An electron and a repulsive charge in a spherical cavity with a harmonic potential: hypervirial bounds

In effective atomic units, H = −½∇² + 1/r + 0.00125r² acts in the 3D continuum region r < 8, with ψ = 0 at r = 8. Use moments of the density to locate E, the lowest level with ℓ = 2, and its force on the wall at r = R = 8, meaning −∂E/∂R at fixed potential. Levels are counted within that sector.

Bounds, including intermediate ones, are rounded outwards (lower ones down, upper ones up), and the e at which the search starts is rounded down. Gaps come from the printed numbers.

With r = 8x and e = 128E, u = r × (radial function) obeys −u″ + Qu = eu, where Q = 6/x² + 16/x + (256/25)x². Let ∫u² dx = 1 and w = u′(1)². For g(0) = 0, the commutator with g∂ + ∂g gives ⟨Dg⟩ = g(1)w, where Dg = ½g‴ + 2(e − Q)g′ − Q′g. So
  g = x: w = 2e − 16⟨1/x⟩ − (1024/25)⟨x²⟩
  g = x²: w = 4e⟨x⟩ − 12⟨1/x⟩ − 48 − (1536/25)⟨x³⟩
  g = x³: w = 6e⟨x²⟩ − 21 − 80⟨x⟩ − (2048/25)⟨x⁴⟩
  g = x⁴: w = 8e⟨x³⟩ − 24⟨x⟩ − 112⟨x²⟩ − (512/5)⟨x⁵⟩
  g = x⁵: w = 10e⟨x⁴⟩ − 18⟨x²⟩ − 144⟨x³⟩ − (3072/25)⟨x⁶⟩
  g = x⁶: w = 12e⟨x⁵⟩ − 176⟨x⁴⟩ − (3584/25)⟨x⁷⟩
  g = x⁷: w = 14e⟨x⁶⟩ + 33⟨x⁴⟩ − 208⟨x⁵⟩ − (4096/25)⟨x⁸⟩
  g = x⁸: w = 16e⟨x⁷⟩ + 84⟨x⁵⟩ − 240⟨x⁶⟩ − (4608/25)⟨x⁹⟩
If Dg > 0 inside and g(1) ≤ 0, the two sides have opposite signs, so no level has that e. Dg is linear in e, so checking two energies excludes all between. The windows below are placed knowing the levels, from local-energy bounds.

Since 1/r + 0.00125r² ≥ 0.203, and the lowest level without it is at least 0.2595, E ≥ 0.4625. The search therefore starts at e = 59.

g = 3x − 4x² − 101x³ + 581x⁴ − 1374x⁵ + 1627x⁶ − 950x⁷ + 218x⁸ has g(1) = 0 and
  x·Dg = e(6x − 16x² − 606x³ + 4648x⁴ − 13740x⁵ + 19524x⁶ − 13300x⁷ + 3488x⁸) + 2313x − 5864x² − (1011572/25)x³ + (4952544/25)x⁴ − (7735702/25)x⁵ + (782088/5)x⁶ + (2912928/25)x⁷ − (5831168/25)x⁸ + 155648x⁹ − (1004544/25)x¹⁰.
At e = 59 that is 2667x − 6808x² − (1905422/25)x³ + (11808344/25)x⁴ − (28002202/25)x⁵ + (6541668/5)x⁶ − (16704572/25)x⁷ − (686368/25)x⁸ + 155648x⁹ − (1004544/25)x¹⁰, which stays above 2.9x on 0 < x < 1, coming closest near x = 0.45.
At e = 60 that is 2673x − 6824x² − (1920572/25)x³ + (11924544/25)x⁴ − (28345702/25)x⁵ + (6639288/5)x⁶ − (17037072/25)x⁷ − (599168/25)x⁸ + 155648x⁹ − (1004544/25)x¹⁰, which stays above 0.38x on 0 < x < 1, coming closest near x = 0.69.
This excludes 59 ≤ e ≤ 60.

g = 6x − 79x² + 453x³ − 1408x⁴ + 2499x⁵ − 2515x⁶ + 1332x⁷ − 288x⁸ has g(1) = 0 and
  x·Dg = e(12x − 316x² + 2718x³ − 11264x⁴ + 24990x⁵ − 30180x⁶ + 18648x⁷ − 4608x⁸) + 852 − 5721x − 2448x² + (2811706/25)x³ − (8875056/25)x⁴ + (11237156/25)x⁵ − (785344/5)x⁶ − (5948928/25)x⁷ + (1802752/5)x⁸ − (5455872/25)x⁹ + (1327104/25)x¹⁰.
At e = 77 that is 852 − 4797x − 26780x² + (8043856/25)x³ − (30558256/25)x⁴ + (59342906/25)x⁵ − (12404644/5)x⁶ + (29948472/25)x⁷ + (28672/5)x⁸ − (5455872/25)x⁹ + (1327104/25)x¹⁰, which stays above 0.31 on 0 < x < 1, coming closest near x = 0.58.
At e = 88 that is 852 − 4665x − 30256x² + (8791306/25)x³ − (33655856/25)x⁴ + (66215156/25)x⁵ − (14064544/5)x⁶ + (35076672/25)x⁷ − (224768/5)x⁸ − (5455872/25)x⁹ + (1327104/25)x¹⁰, which stays above 1 on 0 < x < 1, coming closest near x = 0.51.
This excludes 77 ≤ e ≤ 88.

Local-energy bounds show that the lowest level is the only one between e = 60 and 77, with the next Δ ≈ 55.1 higher. For each degree of g, linear programs extend chains of excluded windows inwards from those two values until the steps become small, each aimed part of the way to the known level and checked exactly. On what is left, any g with g(1) = 1 puts w between the extremes of Dg.
degree | new windows | e ≥ | e ≤ | gap/Δ | w ≥ | w ≤ | seconds
4 | 0 | 60 | 77 | 0.31 | 74 | 110 | 0.06
6 | 0 | 60 | 77 | 0.31 | 75 | 110 | 0.08
8 | 8 | 60.8 | 65.5 | 0.085 | 77.7 | 86.8 | 0.2
10 | 11 | 63.12 | 64.02 | 0.016 | 82.1 | 83.9 | 0.3
12 | 11 | 63.29 | 63.42 | 0.0024 | 82.47 | 82.71 | 0.4
14 | 11 | 63.373 | 63.386 | 2.4e-4 | 82.635 | 82.659 | 0.6
16 | 15 | 63.37660 | 63.37730 | 1.3e-5 | 82.6425 | 82.6439 | 1
The best of these give 0.4951296 ≤ E ≤ 0.4951352, and the force w/(2R³) = w/1024 lies between 0.0807055 and 0.0807070.

The eigenfunction has e ≈ 63.377, ⟨1/x⟩ ≈ 1.5612, ⟨x⟩ ≈ 0.67062 and ⟨x²⟩ ≈ 0.46707 (uncertified), so the first relation reads w ≈ 126.754 − 24.979 − 19.131 ≈ 82.6.